A waveguide of width 3 with three bulges

x | 0 | 2 | 6 | 9 | 11 | 17 | 19 | 25 | 27
ceiling | 3 | 6 | 4 | 2 | 6 | 5 | 1 | 4 | 1
floor | 0 | 0 | 1 | −1 | 0 | −1 | −3 | −2 | −2

Two hard walls run straight between these heights, and level beyond them. Bound the eigenvalues λₙ of −∇² below the continuum.

Bounds are rounded outwards (lower ones down, upper ones up), and all levels with the potential V are rounded down. Gaps and percentages come from the printed numbers.

The continuum's edge is π²/9 = 1.096623. A cross-section of width w costs at least V = π²/w², so the lowest level of −f″ + Vf is a lower bound. Trial states f(x) times the local transverse ground state instead see W = V + (π²(a² + ab + b²)/3 + (a − b)²/4)/w², where a and b are the floor's and ceiling's slopes. So every level of −f″ + Wf is an upper bound (Born–Huang).

x | w | a, b | Ww²
0 to 2 | 3 to 6 | 0, 3/2 | 7π²/4 + 9/16 = 17.83
2 to 6 | 6 to 3 | 1/4, −1/2 | 17π²/16 + 9/64 = 10.63
6 to 9 | 3 | −2/3, −2/3 | 13π²/9 = 14.26
9 to 11 | 3 to 6 | 1/2, 2 | 11π²/4 + 9/16 = 27.70
11 to 17 | 6 | −1/6, −1/6 | 37π²/36 = 10.14
17 to 19 | 6 to 4 | −1, −2 | 10π²/3 + 1/4 = 33.15
19 to 25 | 4 to 6 | 1/6, 1/2 | 121π²/108 + 1/36 = 11.09
25 to 27 | 6 to 3 | 0, −3/2 | 7π²/4 + 9/16 = 17.83

At the energy edge − κ², the solution that decays on the left starts with f′/f = κ. By Sturm, a level lies lower exactly if f has a node or ends with f′/f < −κ. In unit steps, integrate with each step's least V at κ = 0.88, and with its largest W at κ = 0.8. The integration carries unrounded values.

to x | w there | least V | f′/f | largest W | f′/f
1 | 9/2 | 0.487 | 0.565 | 1.982 | 1.191
2 | 6 | 0.274 | 0.328 | 0.881 | 0.764
3 | 21/4 | 0.274 | 0.209 | 0.386 | 0.388
4 | 9/2 | 0.358 | 0.203 | 0.525 | 0.329
5 | 15/4 | 0.487 | 0.301 | 0.756 | 0.463
6 | 3 | 0.702 | 0.504 | 1.181 | 0.764
7 | 3 | 1.097 | 0.801 | 1.584 | 1.021
8 | 3 | 1.097 | 0.866 | 1.584 | 1.057
9 | 3 | 1.097 | 0.878 | 1.584 | 1.061
10 | 9/2 | 0.487 | 0.564 | 3.078 | 1.593
11 | 6 | 0.274 | 0.328 | 1.368 | 1.028
12 | 6 | 0.274 | 0.209 | 0.282 | 0.403
13 | 6 | 0.274 | 0.132 | 0.282 | 0.152
14 | 6 | 0.274 | 0.073 | 0.282 | −0.029
15 | 6 | 0.274 | 0.023 | 0.282 | −0.222
16 | 6 | 0.274 | −0.025 | 0.282 | −0.534
17 | 6 | 0.274 | −0.076 | 0.282 | −1.662
18 | 5 | 0.274 | −0.136 | 1.326 | node
19 | 4 | 0.395 | −0.075 | 2.072 | –
20 | 13/3 | 0.526 | 0.125 | 0.693 | –
21 | 14/3 | 0.453 | 0.224 | 0.590 | –
22 | 5 | 0.395 | 0.242 | 0.509 | –
23 | 16/3 | 0.347 | 0.215 | 0.443 | –
24 | 17/3 | 0.307 | 0.164 | 0.390 | –
25 | 6 | 0.274 | 0.099 | 0.345 | –
26 | 9/2 | 0.274 | 0.046 | 0.881 | –
27 | 3 | 0.487 | 0.194 | 1.982 | –

The first ends above −0.88 with no node, so no level is below 0.3222. The second has a node, so λ₁ ≤ 0.4567. These and finer steps give these levels, where with V only the first is a bound:

step | levels with V | with W
1 | 0.3373, 0.4277, 0.5103, 0.5378, 0.7322, 0.9119, 0.9770 | 0.4401, 0.6077, 0.8329, 0.8930, 1.0672
1/4 | 0.3481, 0.4534, 0.5608, 0.5697, 0.7724, 0.9598, 1.0416 | 0.4280, 0.5669, 0.7258, 0.8407, 0.9902
1/32 | 0.3516, 0.4620, 0.5764, 0.5829, 0.7859, 0.9759, 1.0617 | 0.4253, 0.5564, 0.7009, 0.8281, 0.9698

Cutting off a lead 1.5 widths down with a Robin wall of coefficient κ leaves a tail that costs at least its threshold minus κ². So λₙ is at least the smaller of that and the cut region's n-th level, which finite elements bound by Lehmann–Goerisch. The same functions, with tails that decay at the rate κ, give upper bounds. Binding is the edge minus the upper bound.

n | κ | lower | upper | binding/edge | gap/binding
1 | 0.8277 | 0.411297 | 0.411298 | 62.5% | 0.00015%
2 | 0.7583 | 0.521406 | 0.521408 | 52.5% | 0.00035%
3 | 0.6604 | 0.660347 | 0.660352 | 39.8% | 0.0011%
4 | 0.5816 | 0.758261 | 0.758272 | 30.9% | 0.0033%
5 | 0.4839 | 0.862380 | 0.862387 | 21.4% | 0.0030%

Neumann cuts at x = 0 and 27 leave level 6 at or above 1.123, so exactly five levels lie below the edge. Of the binding energies of the first five, in steps of 1/32, V gives 109%, 110%, 119%, 152% and 133%, and W gives 98%, 94%, 91%, 79% and 54%. The stepped V also has two spurious levels.